Grand potential of free fermions on the body-centred cubic lattice with second neighbours at T = 1

The infinite body-centred cubic lattice with second neighbours has a site at each integer (r₁,r₂,r₃). Bonds join sites that differ by (1,0,0), (0,1,0), (0,0,1), (1,1,0), (1,0,1), (0,1,1) or (1,1,1). Spinless fermions hop with the one-particle matrix h, whose elements are −1 on every bond, with site energies −1 measured from the chemical potential. With Boltzmann's constant 1, bound W = −1/2 − T ln 2 − Ω, where Ω is the grand potential per site.

Bounds are rounded outwards (lower ones down, upper ones up), and the gaps between them come from the printed numbers.

Over h's eigenvalues ε, Ω = ⟨ε⟩/2 − T⟨ln 2cosh(ε/2T)⟩. So W is the mean of g(x) = ln cosh((1/2)√x) over the spectrum of x = h². As a sum of T ln(1 + x/ν²) over Matsubara frequencies ν, g has derivatives of alternating sign. The largest absolute row sum of h is 15, so x ≤ 225.

Summing the squares in a row of hᵏ gives the diagonal of h²ᵏ.
h²: 15×1² = 15; h⁴: 15² + 8×8² + 6×6² + 12×4² + 24×2² + 14×1² = 1255; h⁶: 115² + 8×84² + 6×78² + 12×42² + 24×30² + 8×27² + 6×15² + 48×9² + 48×3² + 14×1² = 160461.

For k = 0, 1, …, the moments mₖ = ⟨xᵏ⟩ begin 1, 15, 1255, 160461, 24071895, 3939158905, 681635916325. The means of (225 − x)xᵏ begin 210, 2120, 121914, 12031830, 1477017470, 204674837300.

A Gauss, Radau or Lobatto rule replaces the spectrum by a few weighted nodes with the same moments up to order K, fixing none, one or both ends of x's range as nodes. The others are the roots of a polynomial that is orthogonal under the weight which vanishes at those ends. The rule integrates a Hermite interpolant of g, whose remainder has one sign, so rules with a node at 0 give lower bounds and the others upper bounds.
K = 1: Lobatto gives (14/15) g(0) + (1/15) g(225), so W ≥ 0.453.
   Gauss gives g(15), so W ≤ 1.264.
K = 2: Radau gives (206/251) g(0) + (45/251) g(251/3), so W ≥ 0.695.
   Radau gives 0.9772 g(212/21) + (103/4513) g(225) ≈ 0.9150 + 0.1554, so W ≤ 1.071.
K = 3: Lobatto gives 0.7695 g(0) + 0.220100 g(57.5066) + 0.0104124 g(225) ≈ 0 + 0.68209 + 0.07088, so W ≥ 0.752.
   Gauss, from the roots of 515x² − 70818x + 415945, gives 0.9293 g(6.148) + 0.07069 g(131.4) ≈ 0.583 + 0.356, so W ≤ 0.939.
K = 4: Radau, from the roots of x² − 191.97x + 5364.3, gives 0.6971 g(0) + 0.26482 g(33.95) + 0.038036 g(158.0) ≈ 0 + 0.5887 + 0.2127, so W ≥ 0.801.
   Radau, from the roots of x² − 107.46x + 504.30, gives 0.9036 g(4.918) + 0.09095 g(102.5) + 0.005469 g(225) ≈ 0.4690 + 0.3974 + 0.0372, so W ≤ 0.904.

Gaps are relative to the last row's midpoint, W ≈ 0.851, and some odd K are skipped.
K | W ≥ | W ≤ | gap/W
5 | 0.819 | 0.878 | 6.9%
6 | 0.834 | 0.868 | 4.0%
7 | 0.840 | 0.861 | 2.5%
8 | 0.844 | 0.857 | 1.5%
10 | 0.8484 | 0.8529 | 0.53%
12 | 0.8498 | 0.8515 | 0.20%
14 | 0.85037 | 0.85101 | 0.075%
These rules and 14 exact moments took 0.2 s. The high-temperature series begins 15/8 − 1255/192 + 17829/320 − 9093827/14336 ≈ −583.3, with growing terms. At K = 8, knowing only x ≤ 450 gives W ≤ 0.859, and having no ceiling W ≤ 0.861, which multiply the gap by 1.2 and 1.3.

Now reverse the hopping's sign on the (0,0,1) bonds.
h²: 15×1² = 15; h⁴: 15² + 14×4² + 30×2² + 14×1² = 583; h⁶: 6×48² + 43² + 6×42² + 12×18² + 6×15² + 26×9² + 24×6² + 78×3² + 14×1² = 35181.
The moments become 1, 15, 583, 35181, 2657943, 226928185, …, first differing at m₂. With the same K for both models, it takes K = 3 to prove that this lowers Ω, by W ≥ 0.965 against the old bound, W ≤ 0.939.